Delsarte–Yudin bounds for 18 particles on the sphere S³ with the long-range repulsion −r³

N = 18 classical particles lie on the unit sphere in ℝ⁴, and r is the chord between two. The energy E sums −r³ over all 153 pairs, and E₀ is its minimum. Particles may coincide.

Bounds are rounded outwards (lower ones down, upper ones up) after allowing for numerical error, which can move even a round value. Gaps and the slack on the trial come from the printed bounds.

With t = x·y = 1 − r²/2, a pair has f(t) = −(2 − 2t)^(3/2). The zonal polynomials of S³ are P₁ = t, P₂ = (4t² − 1)/3, P₃ = 2t³ − t, P₄ = (16t⁴ − 12t² + 1)/5, P₅ = (16t⁵ − 16t³ + 3t)/3, … By the addition theorem, each structure factor S_k = 1 + (1/9) Σ_pairs P_k(t) is a sum of squares. For h = Σ c_k P_k,
E = 162 c₀ − 9 h(1) + Σ_pairs (f − h) + 9 Σ_(k≥1) c_k S_k,
so E₀ ≥ 162 c₀ − 9 h(1) if h ≤ f and c₁, c₂, … ≥ 0. Numerically f = −3.10 + 4.14 P₁ − 0.847 P₂ − 0.116 P₃ − 0.0362 P₄ − 0.0153 P₅ − 0.00768 P₆ + … The negative P₂ term rules out h = f.

Linear programs find h, and interval arithmetic proves h ≤ f. The dual optimum (uncertified) gives a particle w partners at each contact point t, and its first negative S_k shows the least degree worth trying next.
degree | t (w) with w ≥ 0.01 | f(t) | lower bound | next S_k ≤ −0.002 (k ≤ 20) | seconds
1 | −1 (9), 1 (8) | −8, 0 | −648.00001 | – | 0.02

The best of 300 descents puts the particles on 2 sites, to within r = 0.02: 2 sites holding 9. Pairs of sites lie at t = −1 (×1). Its S_k start 0, 18, 0, 18, 0, 18. Its verified energy gives −648.00001 ≤ E₀ ≤ −647.99999. Random positions average −475.0, so the correlation energy (the amount that the upper bound saves) is 173.0. Relative to the correlation energy, the gap is under 0.0001% at degree 1.

A short certificate is exactly
h = −4.0001 + 4 P₁,
with h ≤ f proved on 17 subintervals. It has h(1) = −0.0001 against f(1) = 0, so E₀ ≥ −648.0153. Its slack on the trial is 0.0153. From unrounded values, the S_k supply under 0.1% of that. The table shares out the rest, assigning the trial's pairs to the nearest local minimum of f − h.
t | P₁ | f | h | pairs | share of slack
−1 | −1 | −8.0000 | −8.0001 | 81 | 52.9%
1 | 1 | 0 | −0.0001 | 72 | 47.1%

The same h gives E₀ ≥ −2.00005N² + 0.00005N for every N.
N | lower | trial's sites × occupancy | upper
16 | −512.0120 | 2×8 | −511.9999
17 | −578.02 | 1×9 + 1×8 | −575.99
18 | −648.0153 | 2×9 | −647.99999
19 | −722.02 | 1×10 + 1×9 | −719.99
20 | −800.0190 | 2×10 | −799.9999

Must particles come close? If all pairs have r ≥ r₀, h ≤ f is only needed there, and degree 20 gives E ≥ −647.9142 for r₀ = 0.02. That exceeds the upper bound, so every ground state has a pair with r < 0.02.